Sharing out the kinetic energy in Li₃H₃¹¹⁺ as a triangle with spokes

Nuclei 1–3 (charge 3) are at height z = 0, 0.48 from the z axis, at azimuths 0°, 120° and 240°; nuclei 4–6 (charge 1) are at height z = 0, 1.12 from the z axis, at azimuths 0°, 120° and 240°. They are held fixed. An electron in ℝ³, at distances r₁, …, r₆ from them, has H = −½Δ − 3/r₁ − 3/r₂ − 3/r₃ − 1/r₄ − 1/r₅ − 1/r₆ in atomic units. How well do fragments of fewer than 6 nuclei bound its ground energy E from below?

Bounds are rounded outwards (lower ones down, upper ones up). Gaps, and the percentages of them closed, come from the printed bounds.

The point group D₃h makes the sites within {1–3} and {4–6} equivalent. The distances are
site | to 1 | to 2 | to 3 | to 4 | to 5 | to 6
1 | 0 | 0.831 | 0.831 | 0.64 | 1.42 | 1.42
4 | 0.64 | 1.42 | 1.42 | 0 | 1.94 | 1.94

If H is an average of Hamiltonians with charges on fewer sites, E is at least the average of their ground energies, since H's ground state is a trial state for each of these fragments. If each fragment's weight is shared among its images under D₃h, it's enough to match the total charges 9 on {1–3} and 3 on {4–6}. Single atoms do best with charge 12 each and the weights 3/4 and 1/4, which gives E ≥ −72. For more sites, a search with linear programs picks weights, and charges in steps of 0.5. Pairs are certified in spheroidal coordinates, larger fragments by Birman–Schwinger.

With nearest-neighbour pairs:
−½Δ − 9/r₁ − 3/r₄ (sites 0.64 apart) ≥ −45.21, weight 1
Its images average to H, so E ≥ −45.21.

With all pairs:
−½Δ − 6/r₁ − 6/r₂ (sites 0.831 apart) ≥ −26.11, weight 1/2
−½Δ − 6/r₁ − 6/r₅ (sites 1.42 apart) ≥ −22.29, weight 1/2
The charges add up: (1/2)(12) + (1/2)(6) = 9 on {1–3}; (1/2)(6) = 3 on {4–6}. So E ≥ −(1/2)(26.11) − (1/2)(22.29) ≥ −24.20.

With triples:
−½Δ − 4/r₁ − 4/r₂ − 4/r₃ (sites 0.831, 0.831, 0.831 apart) ≥ −19.82, weight 4/13
−½Δ − 3.5/r₁ − 3.5/r₂ − 4/r₆ (sites 0.831, 1.42, 1.42 apart) ≥ −14.30, weight 3/13
−½Δ − 4/r₁ − 4/r₂ − 4.5/r₆ ≥ −17.20, weight 6/13
The charges add up: (4/13)(12) + (3/13)(7) + (6/13)(8) = 9 on {1–3}; (3/13)(4) + (6/13)(4.5) = 3 on {4–6}. So E ≥ −(4/13)(19.82) − (3/13)(14.30) − (6/13)(17.20) ≥ −17.34.

With quadruples:
−½Δ − 2/r₁ − 3/r₂ − 3/r₃ − 3/r₄ (sites 0.831, 0.831, 0.64, 0.831, 1.42, 1.42 apart) ≥ −14.39, weight 1/3
−½Δ − 2.5/r₁ − 3.5/r₂ − 3.5/r₃ − 3/r₄ ≥ −17.37, weight 2/3
The charges add up: (1/3)(8) + (2/3)(9.5) = 9 on {1–3}; (1/3)(3) + (2/3)(3) = 3 on {4–6}. So E ≥ −(1/3)(14.39) − (2/3)(17.37) ≥ −16.38.

All 6 nuclei together, with 18 Sturmian shells each, give −16.237 ≤ E ≤ −16.221 in 2.2 s. Gaps are measured from −16.221.
fragments | site sets tried | lower | gap/(−E) | previous gap closed | added time
atoms | 2 | −72 | 344% | – | –
nearest-neighbour pairs | 1 | −45.21 | 179% | 48% | 0.5 s
all pairs | 4 | −24.20 | 49% | 72% | 0.5 s
triples | 6 | −17.34 | 6.9% | 86% | 8.2 s
quadruples | 4 | −16.38 | 0.98% | 86% | 22 s
About 13% of the last gap is slack in the fragments' own floors, judging by uncertified energies.

By weight, the chosen pairs are 1.13 apart, against 1.25 over all 15 pairs. Searching again without one pair and its equivalents takes −24.20 to −42.62 for {1,2} and −24.86 for {1,5}. The pair bound lets each fragment choose its own state, with these uncertified moments:
state | ⟨−½Δ⟩ | ⟨1/r⟩ at 1–3 | ⟨1/r⟩ at 4–6
{1,2}, charges 6, 6 | 15.9 | 3.50 | –
{1,5}, charges 6, 6 | 17.7 | 3.33 | 3.33
all 6 | 4.8 | 2.03 | 0.934
On average they pay 16.8 of kinetic energy for 41.0 of attraction, where the real state pays 4.8 for 21.0.

The nuclei repel by at least 60.74, so the −45.21 from nearest-neighbour pairs, unlike the atoms' bound, puts this geometry above −4.5, the energy of Li²⁺ and 5 distant bare nuclei.